Consistent marginals for a spin-½ Heisenberg strip with four sites, one triangle and one pentagon per cell

Each cell n ∈ ℤ has spins aₙ, bₙ, cₙ and dₙ of length ½ (ħ = 1), and

H = Σₙ [−aₙ·bₙ − aₙ·cₙ − aₙ·aₙ₊₁ + 2 (bₙ·aₙ₊₁ + cₙ·dₙ + dₙ·bₙ₊₁)].

Bound the ground-state energy per cell, e, by requiring a cluster's density matrix to look translation invariant.

Gaps and percentages come from the printed, rounded numbers.

On the consecutive sites d₁, a₂, b₂, c₂, d₂, a₃ (written d₁…a₃), sharing each term equally among its copies gives

K = −a₂·b₂ − a₂·c₂ − a₂·a₃ + 2 (b₂·a₃ + c₂·d₂ + d₁·b₂),

whose translates add up to H. The sectors of K begin at −3.402 for total spin 0 (5 multiplets), −3.68261 for 1 (9), −1.862 for 2 (5) and 0.75 for 3 (1). So e ≥ −3.6827 (bounds are verified and rounded outwards). Averaged over translations, the true state has the same reduced density matrix (marginal) on d₁a₂ and d₂a₃, and minimizing ⟨K⟩ under that condition raises the bound to −3.6517. To see what matters, each row below requires one more operator to have the same mean on all its copies in the cluster. Each was picked for its gain and simplicity, from up to 13 tried at that step.

operator | copies' means in the previous optimal density matrix | e ≥ | part of the full gain so far
dₙ·aₙ₊₁ | 0.10, −0.04 | −3.6517 | 100%

The multipliers of these conditions add terms that cancel between translates. Rounded, they give the certificate

K′ = −a₂·b₂ − a₂·c₂ − a₂·a₃ + 2 b₂·a₃ + 2 c₂·d₂ + 2 d₁·b₂ + 0.35 d₁·a₂ − 0.35 d₂·a₃.

The sectors of K′ begin at −3.646 for total spin 0, −3.6520 for 1, −1.905 for 2 and 0.75 for 3. So e ≥ −3.6520. The last row's −3.6517 uses the multipliers before rounding, in a separate certificate.

On d₁…b₃, equal shares give −3.489, and equal marginals on d₁a₂b₂ and d₂a₃b₃ give −3.379.

operator | copies' means in the previous optimal density matrix | e ≥ | part of the full gain so far
aₙ·bₙ | −0.10, 0.14 | −3.384 | 95%
dₙ·aₙ₊₁ | 0.09, −0.01 | −3.380 | 99%

Rounded, the multipliers of these conditions give

K″ = −a₂·b₂ − a₂·c₂ − a₂·a₃ + 2 b₂·a₃ + 2 c₂·d₂ + d₁·b₂ + d₂·b₃ + 0.05 d₁·a₂ − 0.05 d₂·a₃.

The sectors of K″ begin at −3.366 for total spin ½, −3.385 for 3/2, −1.475 for 5/2 and 0.75 for 7/2. So e ≥ −3.385. The last row's −3.380 uses the multipliers before rounding, and the full −3.379 uses all the conditions, in separate certificates.

Matrix-product states of bond dimension χ give e ≤ −2.489 (χ = 2), −3.109 (χ = 4), −3.278 (χ = 8), −3.285 (χ = 16) and −3.2864 (χ = 32). The best product state found has −1.8125, so the correlation energy is about 1.4739. The table's three lower bounds impose no condition, equal means for the terms of H, and equal marginals. The gap from the third to −3.2864 is given relative to the correlation energy.

best cluster tried of each length | states | no condition | terms of H | marginals | gap | time
d₁…a₃ | 64 | −3.6827 | −3.6827 | −3.6517 | 25% | 0.04 s
d₁…b₃ | 128 | −3.489 | −3.383 | −3.379 | 6.3% | 0.05 s
c₁…b₃ | 256 | −3.575 | −3.382 | −3.362 | 5.1% | 0.08 s
c₁…c₃ | 512 | −3.514 | −3.336 | −3.325 | 2.6% | 0.1 s
d₁…a₄ | 1024 | −3.492 | −3.322 | −3.311 | 1.7% | 0.3 s
c₁…a₄ | 2048 | −3.384 | −3.314 | −3.307 | 1.4% | 2 s
a₁…d₃ | 4096 | −3.584 | −3.303 | −3.2961 | 0.66% | 8 s

Hence −3.2961 ≤ e ≤ −3.2864. The lower bound comes from the marginals on a₁…d₃, by a separate certificate that is not printed. On a₁…d₃, operators outside H close 42% of the gap left at −3.303.

uncertified mean | optimum on 6 spins | on 12 | trial state
aₙ·bₙ | 0.029 | 0.005 | 0.006
aₙ·cₙ | 0.117 | 0.103 | 0.090
aₙ·aₙ₊₁ | 0.124 | 0.011 | 0.008
bₙ·aₙ₊₁ | −0.387 | −0.656 | −0.663
cₙ·dₙ | −0.724 | −0.658 | −0.664
dₙ·bₙ₊₁ | −0.579 | −0.275 | −0.265
dₙ·aₙ₊₁ | 0.019 | −0.004 | −0.004

The optimum has entropy 1.79 bits on d₁…a₃ but 2.00 on d₁a₂, a drop that no translation-invariant state can have. On a₁…d₃ the drop is 0.57 bits.

With coefficient g on O = bₙ·aₙ₊₁ + cₙ·dₙ + dₙ·bₙ₊₁, equal marginals within c₁…a₄ and freshly optimized trial states with χ ≤ 16 give:

g | e ≥ | e ≤ | product state | gap | ⟨O⟩ at the optimum | in the trial state
0.5 | −1.0704 | −1.0680 | −0.8750 | 1.2% | −0.799 | −0.787
1 | −1.739 | −1.714 | −1.125 | 4.2% | −1.531 | −1.531
2 | −3.307 | −3.285 | −1.8125 | 1.5% | −1.587 | −1.592
3 | −4.903 | −4.885 | −2.542 | 0.77% | −1.601 | −1.605
4 | −6.507 | −6.492 | −3.281 | 0.47% | −1.607 | −1.609